Lehmann's bounds on four ¹Σg⁺ levels of two electrons on three charges 3/2 (line, R = 1 bohr)

Two electrons move in the continuum around fixed point charges: X(1), X(2) and X(3) lie on a line in that order, with spacing R, where R = 1. In atomic units Ĥ = h₁ + h₂ + 1/r₁₂, with h = −∇²/2 − (3/2)/r_X(1) − (3/2)/r_X(2) − (3/2)/r_X(3). Energies omit the Coulomb energy among the centres, 2·(9/4)/1 + (9/4)/2 = 5.625. The point group is D∞h, of whose rotations about the z axis only multiples of 45° are used to sort the states. In the sector ¹Σg⁺ (totally symmetric), the levels are E₀ ≤ E₁ ≤ …, with each multiplet counted once. Enclose the lowest few together.

Energy bounds are rounded outwards (lower ones and ρ down, upper ones up), and certified gaps are rounded up. Heights above E₀ and their percentages come from the printed bounds.

The states of h below −0.49 are counted by the eigenvalues above 1 of its Birman–Schwinger kernel. Expanding that in 1518 Sturmians, with a bound on the rest, shows that eigenvalue number 31 is at most 0.958, so there are only 30: 6×σg + 4×σu + 4×πu + 2×πg + 2×δg + δu + φu. Gaussian orbitals |i⟩ approximate those, and 3×σg + πg + δg + 2×σu + 2×πu more allow for correlation. Bounds on their residuals prove h ≥ Σ eᵢ|i⟩⟨i| − 0.49(1 − P), where P projects on all 43. These are the main ones used below, with their radius about the centre of charge, their mean inverse distance from each kind of centre (which shows where they sit) and their e:

orbital | √⟨r²⟩ | ⟨1/r_X(1)⟩ | ⟨1/r_X(2)⟩ | e
1σg | 0.907 | 1.08 | 1.71 | −4.055
1σu | 1.31 | 1.23 | 0.93 | −2.870
2σg | 1.91 | 0.77 | 0.99 | −1.741
3σg | 2.3 | 0.62 | 0.55 | −1.351
4σg | 4.0 | 0.35 | 0.43 | −0.857
5σg | 4.6 | 0.32 | 0.30 | −0.716
6σg | 6.8 | 0.21 | 0.25 | −0.513

Without repulsion a configuration has its bare energy, the sum of its e. A state with an electron outside P is only known to lie above −4.055 − 0.49 = −4.545, a ceiling on every bound from these orbitals. Bazley's projection restores part of the repulsion: by Cauchy–Schwarz, 1/r₁₂ is at least the operator that is (Q r₁₂ Q)⁻¹ on a set Q of configurations and 0 elsewhere, so that replacement lowers every level.

Alone in Q, a configuration is lifted by 1/⟨r₁₂⟩, which is less than its true ⟨1/r₁₂⟩, while the others stay at their bare energies. The lowest few are:

sector | configuration | bare | ⟨r₁₂⟩ | bare + 1/⟨r₁₂⟩ | ⟨1/r₁₂⟩
¹Σg⁺ | (1σg)² | −4.055 − 4.055 = −8.110 | 1.163 | −7.25 | 1.14
¹Σg⁺ | 1σg 2σg | −4.055 − 1.741 = −5.796 | 1.863 | −5.26 | 0.842
¹Σg⁺ | (1σu)² | −2.870 − 2.870 = −5.740 | 1.660 | −5.14 | 0.879
¹Σg⁺ | 1σg 3σg | −4.055 − 1.351 = −5.406 | 2.269 | −4.97 | 0.570
¹Σg⁺ | 1σg 4σg | −4.055 − 0.857 = −4.912 | 3.847 | −4.65 | 0.376
¹Σg⁺ | 1σg 5σg | −4.055 − 0.716 = −4.771 | 4.384 | −4.54 | 0.301
¹Σg⁺ | 1σg 6σg | −4.055 − 0.513 = −4.568 | 6.475 | −4.41 | 0.223

That projection supplies a ρ ≤ Eₙ. Take the lowest n Ritz functions ψ of K correlated Gaussians, with upper bounds λ and residuals r = (Ĥ − λ)ψ. If their matrix of (Ĥ − x)(Ĥ − ρ) has k negative eigenvalues, then at least k levels lie between x and ρ, so Eₙ₋ₖ > x. That is Lehmann's bound. Even with half its kinetic energy, h is certified to stay above −5.5. So with T the electrons' kinetic energy and any s > 0, Ĥ + c ≥ (T + s)/2 for c = 11 + s/2. Dividing the product by Ĥ + c gives a weighted bound, in which (ρ + c)μ takes the place of ‖r‖² when x is near λ, for a certified μ ≥ 2⟨r|(T + s)⁻¹|r⟩. For comparison, "one by one" estimates the gap from applying that to single functions from the top down, each taking as its ρ the better of the result for the level above and Bazley's bound on it.

¹Σg⁺ has 9·10/2 (σg⊗σg) + 6·7/2 (σu⊗σu) + 6·7/2 (πu⊗πu) + 3·4/2 (πg⊗πg) + 3·4/2 (δg⊗δg) + 1·2/2 (δu⊗δu) + 1·2/2 (φu⊗φu) = 101 configurations. With Q made from the lowest orbitals:

orbitals | size of Q | E₀ ≥ | E₁ ≥ | E₂ ≥ | E₃ ≥ | E₄ ≥
1 | 1 | −7.251 | −5.796 | −5.740 | −5.406 | −4.912
2 | 2 | −7.226 | −5.796 | −5.406 | −5.103 | −4.912
4 | 3 | −7.219 | −5.796 | −5.406 | −5.102 | −4.912
5 | 5 | −7.189 | −5.406 | −5.252 | −5.009 | −4.912
8 | 9 | −7.187 | −5.252 | −5.056 | −4.912 | −4.867
13 | 14 | −7.181 | −5.242 | −5.054 | −4.912 | −4.863
18 | 29 | −7.175 | −5.229 | −5.048 | −4.855 | −4.616
30 | 49 | −7.170 | −5.222 | −5.045 | −4.853 | −4.611
36 | 67 | −7.160 | −5.208 | −5.035 | −4.832 | −4.609
43 | 101 | −7.118 | −5.167 | −5.025 | −4.804 | −4.587

Take n = 4, ρ = −4.587, s = 2 and c = 12. In brackets is each Ritz value's gap to its weighted lower bound, with both rounded outwards:

K | λ₀ | λ₁ | λ₂ | λ₃ | seconds
8 | −6.977 (no bound) | −4.990 (no bound) | −4.892 (no bound) | −4.478 (no bound) | 0.4
16 | −7.047 (no bound) | −5.085 (no bound) | −4.974 (no bound) | −4.541 (no bound) | 0.7
32 | −7.068 (0.047) | −5.124 (0.724) | −5.004 (0.414) | −4.760 (0.613) | 1.8
64 | −7.0735 (0.0053) | −5.133 (0.046) | −5.012 (0.052) | −4.772 (0.199) | 5.2
128 | −7.07415 (0.00086) | −5.1346 (0.0061) | −5.0140 (0.0073) | −4.774 (0.024) | 17
256 | −7.074243 (0.000086) | −5.13482 (0.00061) | −5.01421 (0.00070) | −4.7745 (0.0030) | 63

At K = 256, the certified gaps compare with the estimates from the matrix's diagonal alone:

level | ‖r‖²/(ρ − λ) | unweighted gap | μ(ρ + c)/(ρ − λ) | weighted gap | one by one
E₀ | 0.170/2.487243 ≈ 0.068 | 0.070 | 2.87×10⁻⁵·7.413/2.487243 ≈ 8.6×10⁻⁵ | 0.000086 | 0.00010
E₁ | 0.143/0.54782 ≈ 0.26 | 0.42 | 4.45×10⁻⁵·7.413/0.54782 ≈ 0.00060 | 0.00061 | 0.0026
E₂ | 0.127/0.42721 ≈ 0.30 | 0.41 | 3.96×10⁻⁵·7.413/0.42721 ≈ 0.00069 | 0.00070 | 0.0012
E₃ | 0.144/0.1875 ≈ 0.77 | 0.51 | 7.37×10⁻⁵·7.413/0.1875 ≈ 0.0029 | 0.0030 | 0.0029

level | leading configurations (uncertified) | best enclosure | height above E₀
E₀ | (1σg)² 96% | [−7.074329, −7.074243] | —
E₁ | 1σg 2σg 67%, (1σu)² 23% | [−5.13543, −5.13482] | [1.938813, 1.939509] (±0.018%)
E₂ | 1σg 3σg 53%, (1σu)² 34% | [−5.01491, −5.01421] | [2.059333, 2.060119] (±0.019%)
E₃ | 1σg 3σg 36%, (1σu)² 31% | [−4.7775, −4.7745] | [2.296743, 2.299829] (±0.067%)